Critical couplings of the finite-range well (1 − r²)²/r in four dimensions, from Birman–Schwinger traces

In the continuum in four dimensions, H = −∇² − g v(r) (ħ = 1, mass ½), with v(r) = (1 − r²)²/r for r < 1 and v = 0 beyond. Bound states with ℓ = 0 appear at couplings g₁ < g₂ < …. Bound the first two from the sums Tₙ = Σⱼ gⱼ⁻ⁿ, then repeat for ℓ = 1 and for ℓ = 2.

Bounds are rounded outwards (lower ones down, upper ones up). Percentages come from the printed numbers.

At zero energy the radial function is f, with f″ + 3f′/r = −g v f and f(0) = 1. It joins 1/r² at r = 1 when the Jost function D(g) = f(1) + f′(1)/2 vanishes. In f = Σ(−g)ⁿfₙ, with f₀ = 1, the step from v fₙ to fₙ₊₁ turns r^p into r^(p+2)/((p + 2)(p + 4)). With D = Σ(−g)ⁿdₙ, so that dₙ₊₁ = ∫₀¹ r v fₙ dr/2:

v f₀ = 1/r − 2r + r³
f₁ = r/3 − 2r³/15 + r⁵/35
d₁ = 1/2 − 1/3 + 1/10 = 4/15 ≈ 0.2666667
v f₁ = 1/3 − 4r²/5 + 22r⁴/35 − 4r⁶/21 + r⁸/35
f₂ = r²/24 − r⁴/30 + 11r⁶/840 − r⁸/420 + r¹⁰/4200
d₂ = 1/12 − 1/10 + 11/210 − 1/84 + 1/700 = 53/2100 ≈ 0.02523810
v f₂ = r/24 − 7r³/60 + 17r⁵/140 − 13r⁷/210 + 19r⁹/1050 − r¹¹/350 + r¹³/4200
f₃ = r³/360 − r⁵/300 + 17r⁷/8820 − 13r⁹/20790 + 19r¹¹/150150 − r¹³/68250 + r¹⁵/1071000
d₃ = 1/144 − 7/600 + 17/1960 − 13/3780 + 19/23100 − 1/9100 + 1/126000 = 58301/47297250 ≈ 0.001232651
d₄ ≈ 0.00003680919, d₅ ≈ 7.419547×10⁻⁷, d₆ ≈ 1.077657×10⁻⁸

Decimals are shown rounded, and later steps use unrounded values. D is the determinant Π(1 − g/gⱼ) of a positive kernel, so T₁ = d₁, T₂ = d₁T₁ − 2d₂, and so on by Newton's identities:

T₂ = 16/225 − 53/1050 = 13/630 ≈ 0.02063492
T₃ = 26/4725 − 53/7875 + 58301/15765750 = 23369/9459450 ≈ 0.002470440
T₄ ≈ 0.00065878390 − 0.00052078609 + 0.00032870692 − 0.00014723675 ≈ 0.0003194680
T₅ ≈ 0.00004217191, T₆ ≈ 5.601911×10⁻⁶

Positivity means Tₙ^(−1/n) < g₁ < Tₙ₋₁/Tₙ. By Bonferroni's inequalities, the first zero of D cut off at order n is a lower bound for odd n and an upper one for even n. A validated node count gives 7.50559 < g₁ < 7.50560, and brackets give each printed bound's relative error, from the middle of that interval.

n | Tₙ^(−1/n) | Tₙ₋₁/Tₙ | zero at order n
1 | 3.75 (50%) | none | 3.75 (50%)
2 | 6.96 (7.3%) | 12.93 (72%) | none
3 | 7.39 (1.5%) | 8.36 (11%) | 6.44 (14%)
4 | 7.479 (0.35%) | 7.74 (3.1%) | 8.07 (7.5%)
5 | 7.4988 (0.091%) | 7.576 (0.94%) | 7.466 (0.53%)
6 | 7.5037 (0.025%) | 7.529 (0.31%) | 7.5090 (0.045%)

Four traces also define a 2×2 Ritz problem, (T₁ − gT₂)(T₃ − gT₄) = (T₂ − gT₃)², or g² − 69.94977g + 476.3287 = 0. Its roots G₁ ≈ 7.6452 and G₂ ≈ 62.305 give g₁ ≤ 7.65, 1.6 times closer than T₃/T₄, and g₂ ≤ 62.4. Taking G₂⁻⁴ ≈ 6.64×10⁻⁸ out of T₄ raises that trace's bound from 7.47985 to g₁ ≥ 7.48024, which removes 1.5% of its error. Taking G₁⁻² ≈ 0.017109 out of T₂ gives g₂ ≥ 16.8, which is 25% below the node count's g₂ ≈ 22.267.

For ℓ = 1, the divisor is (p + 2)(p + 6) and D = f(1) + f′(1)/4:
v f₀ = 1/r − 2r + r³
f₁ = r/5 − 2r³/21 + r⁵/45
d₁ = 1/4 − 1/6 + 1/20 = 2/15 ≈ 0.1333333
v f₁ = 1/5 − 52r²/105 + 26r⁴/63 − 44r⁶/315 + r⁸/45
f₂ = r²/60 − 13r⁴/840 + 13r⁶/1890 − 11r⁸/7560 + r¹⁰/6300
d₂ = 1/40 − 13/420 + 13/756 − 11/2520 + 1/1800 = 281/37800 ≈ 0.007433862
v f₂ = r/60 − 41r³/840 + 103r⁵/1890 − 29r⁷/945 + 47r⁹/4725 − 67r¹¹/37800 + r¹³/6300
f₃ = r³/1260 − 41r⁵/37800 + 103r⁷/145530 − 29r⁹/110565 + 47r¹¹/779625 − 67r¹³/8353800 + r¹⁵/1795500
d₃ = 50429/212837625 ≈ 0.0002369365
d₄ ≈ 4.951112×10⁻⁶
T₂ = 4/225 − 281/18900 = 11/3780 ≈ 0.002910053
T₃ = 11/28350 − 281/283500 + 50429/70945875 = 6109/56756700 ≈ 0.0001076349
T₄ ≈ 0.000014351316 − 0.000021632933 + 0.000031591532 − 0.000019804449 ≈ 4.505466×10⁻⁶
Then g² − 188.4196g + 3855.420 = 0, so 21.70 ≤ g₁ ≤ 23.4 and, from T₃, 32.4 ≤ g₂ ≤ 166.

For ℓ = 2, the divisor is (p + 2)(p + 8) and D = f(1) + f′(1)/6:
v f₀ = 1/r − 2r + r³
f₁ = r/7 − 2r³/27 + r⁵/55
d₁ = 1/6 − 1/9 + 1/30 = 4/45 ≈ 0.08888889
v f₁ = 1/7 − 68r²/189 + 3214r⁴/10395 − 164r⁶/1485 + r⁸/55
f₂ = r²/112 − 17r⁴/1890 + 1607r⁶/374220 − 41r⁸/41580 + r¹⁰/8800
d₂ = 1/84 − 17/1134 + 1607/187110 − 41/17820 + 1/3300 = 6557/1871100 ≈ 0.003504356
d₃ ≈ 0.00008261710, d₄ ≈ 1.322882×10⁻⁶
T₂ = 16/2025 − 6557/935550 = 167/187110 ≈ 0.0008925231
T₃ = 334/4209975 − 6557/21049875 + 41779651/168567399000 ≈ 0.00001568841
T₄ ≈ 1.3945256×10⁻⁶ − 3.1277185×10⁻⁶ + 7.3437426×10⁻⁶ − 5.2915291×10⁻⁶ ≈ 3.190206×10⁻⁷
Then g² − 371.8273g + 15487.58 = 0, so 42.0 ≤ g₁ ≤ 47.8 and, from T₃, 53.5 ≤ g₂ ≤ 325.

In these two cases node counts give g₁ ≈ 22.063 and 43.558, and g₂ ≈ 44.899 and 74.374, so g₂/g₁ goes from 2.97 to 2.04 and 1.71. Bargmann's 1/T₁ now falls short of g₁ by 66% and 74%, and T₂^(−1/2) by 16% and 23%. These intervals don't order the second ℓ = 0 level and the first ℓ = 2 level, which the node count puts at g ≈ 22.267 and 43.558.